Thermal correlation of the spin-½ XXZ model on the square lattice with two types of bond at T = 8

The infinite square lattice has a site at each integer (x,y). Sites that differ by (1,0) share a bond of type 1, and those that differ by (0,1) share a bond of type 2. Each site has Pauli matrices X, Y, Z, and H is the sum of XᵢXⱼ + YᵢYⱼ − 2 ZᵢZⱼ over bonds of type 1 and (1/4) XᵢXⱼ + (1/4) YᵢYⱼ − (1/2) ZᵢZⱼ over bonds of type 2. Bound ⟨Z₁Z₂⟩, where spin 1 is on the site at (0,0) and spin 2 is on the site at (1,0), in any equilibrium state at temperature T = 8 that has all of H's symmetries.

Bounds are rounded outwards (lower ones down, upper ones up), unless marked "about". Gaps come from the printed numbers.

In equilibrium no local operator a can lower the free energy, which gives the energy–entropy balance ⟨a†[H,a]⟩/T ≥ ⟨a†a⟩ ln(⟨a†a⟩/⟨aa†⟩). The right side is convex, and so at least its tangent (1 + t)⟨a†a⟩ − c⟨aa†⟩ whenever c ≥ eᵗ.

Number the nearby sites 3 = (−1,0), 4 = (0,1), 5 = (0,−1), 6 = (2,0), 7 = (1,1), 8 = (1,−1). Then [H, X₁] = −2iZ₁Y₂ − 2iZ₁Y₃ − 4iY₁Z₂ − 4iY₁Z₃ − (1/2)iZ₁Y₄ − (1/2)iZ₁Y₅ − iY₁Z₄ − iY₁Z₅ and [H, Z₁] = −2iY₁X₂ − 2iY₁X₃ + 2iX₁Y₂ + 2iX₁Y₃ − (1/2)iY₁X₄ − (1/2)iY₁X₅ + (1/2)iX₁Y₄ + (1/2)iX₁Y₅, and so on. Symmetry, with complex conjugation, reduces the averages needed below to m₁ = ⟨Z₁Z₂⟩, m₂ = ⟨X₁X₂⟩, m₃ = ⟨X₁X₄⟩, m₄ = ⟨Z₁Z₄⟩, m₅ = ⟨Z₂Z₃⟩, m₆ = ⟨Z₂Z₄⟩, m₇ = ⟨X₂X₃⟩ and m₈ = ⟨X₂X₄⟩. Each inequality is scaled to whole numbers.

For a lower bound:
a = X₁X₂ − Y₁Y₂ has ⟨a†a⟩ = 2 + 2m₁, ⟨aa†⟩ = 2 + 2m₁ and ⟨a†[H,a]⟩ = 16m₁ − 8m₂ − 4m₃ + 8m₄ + 16m₅ + 8m₆, and with t = 0, c = 1 gives 4m₁ − 2m₂ − m₃ + 2m₄ + 4m₅ + 2m₆ ≥ 0.
a = X₂ − X₁ − iY₁Z₂ has ⟨a†a⟩ = 3 − 2m₁ − 4m₂, ⟨aa†⟩ = 3 + 2m₁ and ⟨a†[H,a]⟩ = −4 + 20m₁ − 4m₂ − 5m₃ + 6m₄ − 8m₅ − 4m₆ + 4m₇ + 2m₈, and with t = 1/4, c = 9/7 gives −22 + 424m₁ + 252m₂ − 35m₃ + 42m₄ − 56m₅ − 28m₆ + 28m₇ + 14m₈ ≥ 0.
a = X₂ + X₁ + iY₁Z₂ + iZ₁Y₂ has ⟨a†a⟩ = 4 − 4m₁ + 8m₂, ⟨aa†⟩ = 4 + 4m₁ and ⟨a†[H,a]⟩ = −24 + 40m₁ − 64m₂ − 8m₃ + 8m₄ − 16m₅ − 8m₆ − 16m₇ − 8m₈, and with t = −1/4, c = 11/14 gives −20 + 78m₁ − 98m₂ − 7m₃ + 7m₄ − 14m₅ − 7m₆ − 14m₇ − 7m₈ ≥ 0.
The positive operator (1 + X₁X₄)(1 + Y₁Y₄) gives 1 + 2m₃ − m₄ ≥ 0.
Added with weights 108, 5, 11, 180, these make −150 + 3410m₁ − 34m₂ + 323m₄ − 2m₅ − m₆ − 14m₇ − 7m₈ ≥ 0. As no m exceeds 1 in size, m₁ ≥ −21/310, about −0.068.

For an upper bound:
a = X₁X₂ + Y₁Y₂ has ⟨a†a⟩ = 2 − 2m₁, ⟨aa†⟩ = 2 − 2m₁ and ⟨a†[H,a]⟩ = 16m₁ − 8m₂ − 4m₃ + 8m₄ − 16m₅ − 8m₆, and with t = 0, c = 1 gives 4m₁ − 2m₂ − m₃ + 2m₄ − 4m₅ − 2m₆ ≥ 0.
a = X₂ − X₁ + iY₁Z₂ − iZ₁Y₂ has ⟨a†a⟩ = 4 + 4m₁, ⟨aa†⟩ = 4 − 4m₁ − 8m₂ and ⟨a†[H,a]⟩ = 8 + 24m₁ − 16m₂ − 8m₃ + 8m₄ + 16m₅ + 8m₆, and with t = 1, c = 11/4 gives 4 − 16m₁ − 24m₂ − m₃ + m₄ + 2m₅ + m₆ ≥ 0.
a = X₂ + X₁ − iY₁Z₂ − iZ₁Y₂ has ⟨a†a⟩ = 4 + 4m₁, ⟨aa†⟩ = 4 − 4m₁ + 8m₂ and ⟨a†[H,a]⟩ = 24 + 40m₁ − 16m₂ − 8m₃ + 8m₄ + 16m₅ + 8m₆, and with t = 3/2, c = 9/2 gives 11 − 23m₁ + 34m₂ − m₃ + m₄ + 2m₅ + m₆ ≥ 0.
The positive operator (1 + X₁X₄)(1 + Y₁Y₄) gives 1 + 2m₃ − m₄ ≥ 0.
Added with weights 3, 4, 3, 5, these make 54 − 121m₁ + 8m₄ + 2m₅ + m₆ ≥ 0. As no m exceeds 1 in size, m₁ ≤ 65/121, about 0.537.

Imposing this for every a on k connected sites, at 12 equally spaced t up to ±1.1, with stationarity and positive density matrices on k + 1 sites, is a semidefinite program. Gaps are relative to a 14-site cluster's uncertified 0.23.
k | shapes of k sites | unknown averages | m₁ ≥ | m₁ ≤ | gap | time
1 | 1 | 4 | −0.674 | 1.000 | 728% | 0.09 s
2 | 2 | 10 | 0.073 | 0.452 | 165% | 0.2 s
3 | 3 | 100 | 0.149 | 0.342 | 84% | 3 s

At k = 3, the range is [−1.000, 1.000] without the balance inequalities, [0.146, 0.992] with only the negative t, [0.125, 0.345] with only the positive t, and [0.142, 0.357] with four t up to ±0.9. Leaving out stationarity changes neither end by as much as 0.001. At other temperatures, with the t spaced to suit, it is [0.055, 0.067] at T = 32, [0.098, 0.145] at T = 16, [0.167, 0.714] at T = 4 and [0.113, 0.956] at T = 2.